Weighted cluster bounds for the spinless t–V model on the strained honeycomb lattice at n = 1/3

Spinless fermions move on an infinite two-dimensional lattice with sites A and B in each cell. Each cell's bonds, with the far end's cell offset in brackets, are of two types:
  α (zigzag chains): B–A(1,0), B–A(0,1), with t = 1, V = 2
  β (between chains): A–B, with t = 0.7, V = 1.4
Each site has three bonds.

  H = Σ_bonds [−t T_ij + V n_i n_j],

with T_ij = c†_i c_j + h.c. and n_i = c†_i c_i. There are n = 1/3 fermions per site, or 2/3 per cell, and e is the ground-state energy per site. How well do clusters of 2 to 14 sites bound e from below?

Bounds are rounded outwards (lower ones down, upper ones up), and a tiny safety margin can shift even round values. Unless stated otherwise, gaps and percentages come from the printed numbers.

Single bonds. Sharing each site's terms equally among its bonds writes H − μ Σ n_i, with μ = −3, as a sum of two-site operators h.
  α, 2 per cell: h = −T_12 + 2 n_1 n_2 + (n_1 + n_2). With N = 0 to 2 fermions the lowest levels are 0, 0 and 4.
  β, 1 per cell: h = −0.7 T_12 + 1.4 n_1 n_2 + (n_1 + n_2). The levels are 0, 0.3 and 3.4.
A cell has ⟨Σ n_i⟩ = 2/3, so e ≥ [2 × (0) + 0 − 3 × 2/3]/2 = −1.0000.

Upper bounds come from trial states. Uncorrelated sites, filled at random, have energy 0.3. A Hartree–Fock state in a tripled cell (densities that differ by up to 0.34 on equivalent sites) gives e ≤ −0.4467. Separate strips holding 8/9 of the bonds, in matrix-product states of bond dimension 120, give e ≤ −0.4560. A gap is the distance from a lower bound to −0.4560, relative to the energy 0.3 + 0.4560 = 0.7560 gained over the uncorrelated sites.

Anderson's clusters. Averaging a ground state over the lattice's symmetries keeps its energy and gives equivalent terms equal means. All sites are equivalent. So if a cluster operator h has the same total coefficient, for each type of term, as one cell of H − μ Σ n_i, then 2e − (2/3)μ = ⟨h⟩, which is at least the lowest level λ of h over all sectors of particle number. Each bound has its own best μ, and a cluster's means refer to a mixture of the lowest states of h with the right density. The table gives the lower bound on e when each total is shared equally, and when the shares are optimized. Sites are named by position, so B10 is site B of cell (1,0).
row | sites | shape | bonds | largest sector | equal weights | optimized | gap | seconds
(a) | A00 B00 A01 | path | 1α 1β | 3 | −1.0595 | −0.9001 | 59% | <0.1
(b) | A00 B00 A01 A10 | star | 2α 1β | 6 | −0.7080 | −0.6832 | 30% | <0.1
(c) | B00 A01 B01 A10 A11 | path | 3α 1β | 10 | −0.7567 | −0.7336 | 37% | <0.1
(d) | A01 B01 A02 B10 A11 | tree | 3α 1β | 10 | −0.7118 | −0.6422 | 25% | <0.1
(e) | B00 A01 B01 A10 B10 A11 | 6-ring | 4α 2β | 20 | −0.6897 | −0.6391 | 24% | <0.1
(f) | B01 B10 A11 B11 A12 A21 | tree | 4α 1β | 20 | −0.6646 | −0.6588 | 27% | <0.1
(g) | B00 A01 B01 A02 A10 B10 A11 | 6-ring, one dangling site | 5α 2β | 35 | −0.6297 | −0.5994 | 19% | 0.2
(h) | B01 A02 B10 A11 B11 A12 A21 | tree | 5α 1β | 35 | −0.6652 | −0.6141 | 21% | 0.2
(i) | B01 A02 B02 B10 A11 B11 A12 A21 | 6-ring, two dangling sites | 6α 2β | 70 | −0.6214 | −0.5858 | 17% | 0.2
(j) | A01 B01 A02 B10 A11 B11 A12 A21 | tree | 5α 2β | 70 | −0.6751 | −0.5903 | 18% | 0.2
(k) | B01 A02 B02 B10 A11 B11 A12 A20 A21 | 6-ring, three dangling sites | 7α 2β | 126 | −0.6553 | −0.5822 | 17% | 0.4
(l) | B01 A02 B02 A03 B10 A11 B11 A12 A21 | 6-ring, three dangling sites | 7α 2β | 126 | −0.6239 | −0.5793 | 16% | 0.5
(m) | B01 A02 B02 B10 A11 B11 A12 A20 B20 A21 | two 6-rings | 8α 3β | 252 | −0.5943 | −0.5655 | 14% | 0.4
(n) | B02 B11 A12 B12 A13 B20 A21 B21 A22 A31 | 6-ring, four dangling sites | 8α 2β | 252 | −0.5971 | −0.5697 | 15% | 0.3
(o) | B02 A03 B03 B11 A12 B12 A13 B20 A21 B21 A22 A31 | two 6-rings, two dangling sites | 10α 3β | 924 | −0.5922 | −0.5525 | 13% | 1
(p) | B02 A11 B11 A12 B12 A13 B20 A21 B21 A22 B22 A31 | 6-ring, six dangling sites | 8α 4β | 924 | −0.6091 | −0.5453 | 12% | 1
(q) | B02 A03 B03 B11 A12 B12 A13 B20 A21 B21 A22 A30 B30 A31 | three 6-rings | 12α 4β | 3432 | −0.5757 | −0.5462 | 12% | 3
(r) | B01 B02 B10 A11 B11 A12 B12 A13 B20 A21 B21 A22 B22 A31 | 6-ring, eight dangling sites | 10α 4β | 3432 | −0.6182 | −0.5444 | 12% | 4
With equal weights (c), (d), (h), (j), (k), (l), (p) and (r) each lose to some smaller cluster. Optimized, (m) with 10 sites beats every equal-weight row. At equal size, optimized (p) beats (o) and (r) beats (q) despite having fewer bonds.

Number the sites as listed, from 1. Row (a) has bonds α 23, β 12. Its optimized weights, at μ = −0.54, round to
  h = −2 T_23 − 0.7 T_12 + 4 n_2 n_3 + 1.4 n_1 n_2 − 0.74 n_1 + 1.26 n_2 + 0.56 n_3.
With 0, 1, 2, … fermions the lowest levels are about 0.00, −1.440, −1.439, 6.48. The proved minimum gives e ≥ [−1.4401 − 0.54 × 2/3]/2 ≥ −0.9001.

Row (d) has bonds α 23 25 45, β 12. Its optimized weights, at μ = 0.1, round to
  h = −0.64 T_23 − 1.09 T_25 − 0.27 T_45 − 0.7 T_12 + 1.49 n_2 n_3 + 1.31 n_2 n_5 + 1.2 n_4 n_5 + 1.4 n_1 n_2 − 0.29 n_1 + 0.4 n_2 − 0.33 n_3 − 0.03 n_4 + 0.05 n_5.
The levels are about 0.00, −1.349, −1.353, −1.354, −0.06, 5.20. The proved minimum gives e ≥ [−1.3537 + 0.1 × 2/3]/2 ≥ −0.6436. A separate certificate, not shown, has less rounded coefficients, and its own minimum over all particle numbers gives −0.6422.

Row (e) has bonds α 12 14 36 56, β 23 45. Its optimized weights, at μ = 0, round to
  h = −2(T_12 + T_14 + T_36 + T_56)/4 − 0.7(T_23 + T_45)/2 + 4(n_1 n_2 + n_1 n_4 + n_3 n_6 + n_5 n_6)/4 + 1.4(n_2 n_3 + n_4 n_5)/2 + 0.45(n_1 + n_6)/2 − 0.45(n_2 + n_3 + n_4 + n_5)/4.
The levels are about 0.00, −0.90, −1.279, −1.238, 0.04, 2.60, 5.40. The proved minimum gives e ≥ −1.2788/2 = −0.6394. A separate certificate with less rounded coefficients gives −0.6391.

Row (l) has bonds α 12 16 34 38 56 78 79, β 23 67. In its certificate, at μ = −0.28, h is the sum over rows of the coefficient times the average of the operators.
operators | equal share | mean at equal shares (uncertified) | optimized coefficient, rounded
T_ij on α bonds, total −2:
  T_12 | 1/7 | 0.42 | −0.3
  T_16 | 1/7 | 0.54 | −0.42
  T_34 | 1/7 | 0.61 | −0.14
  T_38 | 1/7 | 0.40 | −0.45
  T_56 | 1/7 | 0.61 | −0.16
  T_78 | 1/7 | 0.41 | −0.39
  T_79 | 1/7 | 0.77 | −0.14
T_ij on β bonds, total −0.7:
  T_23 | 1/2 | 0.57 | −0.26
  T_67 | 1/2 | 0.34 | −0.44
n_i n_j on α bonds, total 4:
  n_1 n_2 | 1/7 | 0.03 | 0.5
  n_1 n_6 | 1/7 | 0.03 | 0.81
  n_3 n_4 | 1/7 | 0.002 | 0.27
  n_3 n_8 | 1/7 | 0.03 | 0.69
  n_5 n_6 | 1/7 | 0.01 | 0.47
  n_7 n_8 | 1/7 | 0.03 | 0.81
  n_7 n_9 | 1/7 | 0.01 | 0.45
n_i n_j on β bonds, total 1.4:
  n_2 n_3 | 1/2 | 0.03 | 0.6
  n_6 n_7 | 1/2 | 0.07 | 0.8
n_i, total 0.56:
  n_1 | 1/9 | 0.33 | 0.15
  n_2 | 1/9 | 0.29 | 0.03
  n_3 | 1/9 | 0.44 | 0.11
  n_4 | 1/9 | 0.23 | −0.06
  n_5 | 1/9 | 0.30 | −0.1
  n_6 | 1/9 | 0.36 | 0.08
  n_7 | 1/9 | 0.39 | 0.13
  n_8 | 1/9 | 0.21 | 0.19
  n_9 | 1/9 | 0.44 | 0.03
The levels are about 0.00, −0.68, −0.971, −0.972, −0.972, −0.81, −0.34, 1.12, 3.18, 5.96. The proved minimum gives e ≥ [−0.9722 − 0.28 × 2/3]/2 ≥ −0.5795. A separate certificate with less rounded coefficients gives −0.5793. Equal weights let ⟨T_79⟩ exceed ⟨T_38⟩ by 0.37, and the optimum brings both to about 0.51.

Reweighting (l) gains 0.0446, or 27% of its gap at equal weights. By the unrounded bounds of separate runs, reweighting only T_ij gives 45% of that gain, only n_i gives 28% and only n_i n_j gives 25%. Reweighting all but T_ij gives 73%, all but n_i gives 88% and all but n_i n_j gives 97%.

The gap 0.1233 of (l) splits among the terms of H by the difference of their uncertified means:
term | coefficient per site | mean in the bound | in the best trial state | part of the gap
T_ij on α bonds | −1 | 0.512 | 0.498 | 0.014
T_ij on β bonds | −0.35 | 0.382 | 0.158 | 0.078
n_i n_j on α bonds | 2 | 0.020 | 0.021 | 0.002
n_i n_j on β bonds | 0.7 | 0.038 | 0.079 | 0.029

Result: −0.5444 ≤ e ≤ −0.4560, a gap of 12%. The lower bound comes from row (r), by a separate certificate that is not shown. The best mean-field energy found, −0.4467, is too high by 0.0093 to 0.0977.